The best shape of cluster for the t–J model on the square lattice of staggered dimers at n = 1/2

Spin-½ electrons move on an infinite two-dimensional lattice with sites A and B in each cell, and the operators c are projected so that no site is doubly occupied. Each cell's bonds, with the far end's cell offset in brackets, are of three types:
  α (dimers): A–B, with t = 1, J = 2
  β (between dimers): B–A(1,0), B–A(0,1), with t = 0.7, J = 0.98
  γ (between dimers): B–A(1,1), with t = 0.7, J = 0.98
Each site has four bonds.

  H = Σ_bonds [−t T_ij + J(S_i·S_j − (1/4) n_i n_j)],

with T_ij = Σ_σ (c†_iσ c_jσ + h.c.), n_i = n_i↑ + n_i↓ and S_i the spin at i. There are n = 1/2 electrons per site, or 1 per cell, and e is the ground-state energy per site.

Which of these clusters of eight sites gives the highest lower bound on e? Sites are named by position, so B10 is site B of cell (1,0).
  (a) A03 B03 B12 A13 B20 B21 A22 A31
  (b) B00 A01 A10 A11 B11 B12 A13 A22
  (c) A03 B03 B10 B11 A12 B12 A13 A21
  (d) A01 B01 B10 A11 A12 B12 A20 A23
  (e) A01 B01 A02 A10 B10 A11 A12 B12
  (f) A02 B02 B10 B11 A12 A20 B20 A21
  (g) A00 B00 A01 B01 A10 B10 A11 B11
  (h) B00 A01 B01 A11 B11 A12 B12 A22
  (i) B00 A01 B01 A02 B02 A11 B11 A12

Bounds are rounded outwards (lower ones down, upper ones up). Gaps come from the printed numbers.

Averaging a ground state over the lattice's symmetries keeps its energy and gives equivalent terms equal means. All sites are equivalent. So if a cluster operator h has the same total coefficient, for each type of term, as one cell of H − μ Σ n_i, then 2e − μ = ⟨h⟩, which is at least the lowest level λ of h over all sectors of particle number and Sᶻ. Each bound has its own best μ, and a cluster's means refer to a mixture of the lowest states of h with the right density. A cell has one α bond, two β bonds and one γ bond, so with the sites numbered as listed, equal weights are:
cluster | bonds | shape | weight of a bond (α, β, γ) | of a site
(a) | α 12, β 24 34 37 67 68, γ 58 | path | 1, 2/5, 1 | 1/4
(b) | α 45, β 12 13 67 68, γ 14 58 | tree | 1, 1/2, 1/2 | 1/4
(c) | α 12 56, β 27 45 48 67, γ 38 | path | 1/2, 1/2, 1 | 1/4
(d) | α 12 56, β 24 34 37, γ 25 68 | tree | 1/2, 2/3, 1/2 | 1/4
(e) | α 12 45 78, β 23 26 56, γ 27 | tree | 1/3, 2/3, 1 | 1/4
(f) | α 12 67, β 25 36 45 48 78, γ 38 | 4-ring, four dangling sites | 1/2, 2/5, 1 | 1/4
(g) | α 12 34 56 78, β 23 25 47 67, γ 27 | two 4-rings, two dangling sites | 1/4, 1/2, 1 | 1/4
(h) | α 23 45 67, β 12 34 56 78, γ 14 36 58 | three 4-rings | 1/3, 1/2, 1/3 | 1/4
(i) | α 23 45 67, β 12 34 36 58 78, γ 16 38 | three 4-rings | 1/3, 2/5, 1/2 | 1/4

Upper bounds come from trial states. Uncorrelated sites, filled at random, have energy −247/1600. A Fermi sea with one fixed spin direction on each site in a tripled cell (a net spin of 0.08 per site, densities that differ by up to 0.07 on equivalent sites) gives e ≤ −0.6870. Separate strips holding 7/8 of the bonds, in matrix-product states of bond dimension 120, give e ≤ −0.9275. A gap is the distance from a lower bound to −0.9275, relative to the energy −247/1600 + 0.9275 ≈ 0.7731 gained over the uncorrelated sites.

Each bound is at its best μ. N lists the particle numbers in one optimal mixture, with uncertified probabilities.
cluster | equal weights | optimized weights | gap | N | seconds
(a) | −1.6711 | −1.3921 | 60% | 4 | 0.6
(b) | −1.6055 | −1.3458 | 54% | 4 | 1
(c) | −1.3948 | −1.3617 | 56% | 3 (0.04), 4 (0.92), 5 (0.04) | 0.7
(d) | −1.4078 | −1.2943 | 47% | 3 (0.013), 4 (0.974), 5 (0.013) | 1
(e) | −1.3731 | −1.2197 | 38% | 3 (0.01), 4 (0.98), 5 (0.01) | 2
(f) | −1.4126 | −1.3252 | 51% | 3 (0.07), 4 (0.86), 5 (0.07) | 2
(g) | −1.2362 | −1.1221 | 25% | 4 | 0.5
(h) | −1.2751 | −1.2273 | 39% | 4 (0.995), others (0.005) | 0.8
(i) | −1.1987 | −1.1390 | 27% | 3 (0.227), 4 (0.546), 5 (0.227) | 1

Cluster (g) is best after optimization, while with equal weights (i) is best. More bonds do not settle it: (h) has 10, against 9 in (g). Reweighting helps (a) most, by 0.2790.

The weights of (a), at μ = −2.13, round to
  h = −T_12 − 0.08 T_24 − 0.21 T_34 − 0.31 T_37 − 0.34 T_67 − 0.46 T_68 − 0.7 T_58 + 2 S_1·S_2 + 0.15 S_2·S_4 + 0.35 S_3·S_4 + 0.58 S_3·S_7 + 0.6 S_6·S_7 + 0.28 S_6·S_8 + 0.98 S_5·S_8 − 0.5 n_1 n_2 + 0.07 n_2 n_4 − 0.08 n_3 n_4 − 0.05 n_3 n_7 − 0.14 n_6 n_7 − 0.29 n_6 n_8 − 0.245 n_5 n_8 + 0.98 n_1 + 0.99 n_2 + 0.28 n_3 + 0.12 n_4 + 0.43 n_5 + 0.42 n_6 + 0.38 n_7 + 0.66 n_8.
With 0, 1, 2, … electrons the lowest levels are about 0.00, −0.35, −0.55, −0.625, −0.654, −0.627, −0.56, −0.32, −0.02. The proved minimum gives e ≥ [−0.6542 − 2.13]/2 = −1.3921.

The weights of (i), at μ = −1.23, round to
  h = −0.47 T_23 − 0.12 T_45 − 0.41 T_67 − 0.21 T_12 − 0.32 T_34 − 0.43 T_36 − 0.15 T_58 − 0.29 T_78 − 0.26 T_16 − 0.44 T_38 + 1.24 S_2·S_3 + 0.15 S_4·S_5 + 0.61 S_6·S_7 + 0.15 S_1·S_2 + 0.58 S_3·S_4 + 0.79 S_3·S_6 + 0.2 S_5·S_8 + 0.24 S_7·S_8 + 0.27 S_1·S_6 + 0.71 S_3·S_8 − 0.17 n_2 n_3 − 0.03 n_4 n_5 − 0.3 n_6 n_7 − 0.07 n_1 n_2 − 0.16 n_3 n_4 − 0.13 n_3 n_6 − 0.05 n_5 n_8 − 0.08 n_7 n_8 − 0.105 n_1 n_6 − 0.14 n_3 n_8 + 0.11 n_1 + 0.29 n_2 + 0.86 n_3 + 0.15 n_4 + 0.1 n_5 + 0.46 n_6 + 0.33 n_7 + 0.16 n_8.
The levels are about 0.00, −0.53, −0.99, −1.048, −1.050, −1.049, −0.98, −0.86, −0.77. The proved minimum gives e ≥ [−1.0498 − 1.23]/2 = −1.1399. A separate certificate, not shown, has less rounded coefficients, and its own minimum over all particle numbers gives −1.1390.

For (g), at μ = −1.26, h is the sum over rows of the coefficient times the average of the operators.
operators | equal share | mean at equal shares (uncertified) | optimized coefficient, rounded
T_ij on α bonds, total −1:
  T_12, T_78 | 1/2 | 0.34 | −0.5
  T_34, T_56 | 1/2 | 0.25 | −0.5
S_i·S_j on α bonds, total 2:
  S_1·S_2, S_7·S_8 | 1/2 | −0.01 | 1.55
  S_3·S_4, S_5·S_6 | 1/2 | −0.35 | 0.45
n_i n_j on α bonds, total −0.5:
  n_1 n_2, n_7 n_8 | 1/2 | 0.02 | −0.1
  n_3 n_4, n_5 n_6 | 1/2 | 0.50 | −0.4
n_i, total 2.52:
  n_1, n_8 | 1/4 | 0.06 | 0.22
  n_2, n_7 | 1/4 | 0.64 | 1.4
  n_3, n_4, n_5, n_6 | 1/2 | 0.65 | 0.9
The terms that leave no choice add −1.4(T_23 + T_25 + T_47 + T_67)/4 − 0.7 T_27 + 1.96(S_2·S_3 + S_2·S_5 + S_4·S_7 + S_6·S_7)/4 − 0.49(n_2 n_3 + n_2 n_5 + n_4 n_7 + n_6 n_7)/4 + 0.98 S_2·S_7 − 0.245 n_2 n_7.
The levels are about 0.00, −0.56, −0.980, −0.980, −0.985, −0.979, −0.91, −0.74, −0.66. The proved minimum gives e ≥ [−0.9851 − 1.26]/2 ≥ −1.1226. A separate certificate with less rounded coefficients gives −1.1221. Equal weights let ⟨n_3⟩ exceed ⟨n_1⟩ by 0.59, and the optimum brings both to about 0.50.

The gap 0.1946 of (g) splits among the terms of H by the difference of their uncertified means:
term | coefficient per site | mean in the bound | in the best trial state | part of the gap
T_ij on α bonds | −0.5 | 0.443 | 0.451 | −0.004
T_ij on β bonds | −0.7 | 0.519 | 0.390 | 0.090
T_ij on γ bonds | −0.35 | 0.511 | 0.313 | 0.069
S_i·S_j on α bonds | 1 | −0.124 | −0.107 | 0.017
n_i n_j on α bonds | −0.25 | 0.232 | 0.224 | 0.002
S_i·S_j on β bonds | 0.98 | −0.071 | −0.058 | 0.013
n_i n_j on β bonds | −0.245 | 0.190 | 0.208 | −0.004
S_i·S_j on γ bonds | 0.49 | −0.073 | −0.041 | 0.016
n_i n_j on γ bonds | −0.1225 | 0.196 | 0.231 | −0.004

Two shapes can share H, each adding its own λ. Pairing (g) with (a), (b), (c), (d), (e), (f), (h) or (i) gains nothing at this precision.

Result: −1.1221 ≤ e ≤ −0.9275, a gap of 25%. The lower bound comes from the separate certificate for cluster (g). The best mean-field energy found, −0.6870, is too high by 0.2405 to 0.4351.

With J tripled, the optimized bounds become (a) −2.8363, (b) −2.8183, (c) −2.8114, (d) −2.5173, (e) −2.3848, (f) −2.7659, (g) −2.3770, (h) −2.4574 and (i) −2.3770, so now (g) and (i) tie for best.